Stark shift of 1,1,1-trifluorodisilane at 50 kV/cm

Treat 1,1,1-trifluorodisilane (SMILES F[Si](F)(F)[SiH3]) as a rigid rotor with principal axes a, b and c, ignoring nuclear spin. Its calculated dipole (B3LYP/def2-SVPD) is 2.53 D along the a axis. With no angular momentum about the field, a state is a function of the field's direction n = (x, y, z) in the frame (a, b, c). In GHz, with its rounded rotational constants, a coupling of 0.5034 per D·kV/cm and L = −i n×∇ on the unit sphere,

H = 3.789 L_x² + 2.021 L_y² + 2.019 L_z² − 63.7x.

Bound its lowest eigenvalue E, and how well 50 kV/cm orients the dipole. All claims are about this model, not about experiment.

Bounds, including derived ones and any figure marked "at least", are rounded outwards (lower ones down, upper ones up). Gaps and percentages come from the printed bounds.

The field term alone gives E ≥ −63.7. To use the kinetic energy, take Barta's bound E ≥ min Hψ/ψ with ψ = exp(k·n). The linear part of this local energy is (4.04k_x − 63.7)x, when k_y = k_z = 0, and the rest is −3.789(n×k)_x² − 2.021(n×k)_y² − 2.019(n×k)_z². Cancelling the linear part, with k ≈ (15.8, 0, 0), proves E ≥ −503, worse than before. The better choice k = (3.7, 0, 0) has

Hψ/ψ ≈ −48.752x − 27.6401y² − 27.6675z².

Add 27.668(x² + y² + z² − 1), which is zero, and complete the squares:

27.67(x − 0.881)² + 0.02789y² + 0.00051z² − 49.1437.

Done in exact fractions, this gives E ≥ −49.144.

From above, k = (4, 0, 0) has |⟨n⟩| = coth 2|k| − 1/(2|k|) = 0.8750002, with |k| = 4.000000, and energy (0.8750002/4.000000)(2.02·4² − 63.7·4). Hence E ≤ −48.667.

For a convergent ladder, keep the spherical harmonics up to J, and within the rest replace the field term by its minimum, −63.7. That lowers H and leaves only shell J + 1 coupled; higher shells lie above 2.019(J + 2)(J + 3) − 63.7. At J = 0 the coupled levels solve E = −63.7²/[3(−59.66 − E)], the rest of shell 1 lies at −57.89 and −57.89, and the bound is the least of all these.

J | lower | Ritz (upper) | gap/|E| | time
0 | −78 | 0 | 160% | 4 ms
1 | −71 | −34 | 76% | 4 ms
2 | −62 | −44 | 37% | 4 ms
3 | −51.5 | −47.9 | 7.4% | 5 ms
4 | −48.87 | −48.58 | 0.60% | 7 ms
5 | −48.694 | −48.676 | 0.037% | 8 ms
6 | −48.68589 | −48.68512 | 0.0016% | 9 ms
7 | −48.685593 | −48.685568 | 5.1×10⁻⁵% | 10 ms
8 | −48.685586 | −48.685584 | 4.1×10⁻⁶% | 20 ms

So the exponentials miss E by 0.94% from below and 0.038% from above, and the ladder passes them at J = 4 and J = 5. Second-order perturbation theory, −(63.7²/4.04)/3 = −335, is too low by at least 280. Harmonic libration about the field, with quanta 16.04 and 16.05, gives half their sum less 63.7, or −47.66, too high by at least 1.0.

E is concave in the field, and its slope against the relative field is −63.7⟨cos⟩, for the angle between dipole and field. At 49.5 and 50.5 kV/cm it is at least −48.1291 and −49.24248, against at most −48.68558 midway. So (−48.1291 + 48.68558)/0.01 ≤ 63.7⟨cos⟩ ≤ (−48.68558 + 49.24248)/0.01, and for 1,1,1-trifluorodisilane ⟨cos⟩ lies in [0.87359, 0.87426]. The next eigenvalue of this H, 4.04 above E without a field, lies in [−30.83649, −30.83648] by the last row's matrices, which is 17.8490 to 17.8492 above it.

Gaps and ratios use the printed bounds unless stated. Intermediate decimals and uncertified values are each rounded from full precision. The comparisons with E use the table's best bounds, which are tighter than the worked exponentials'.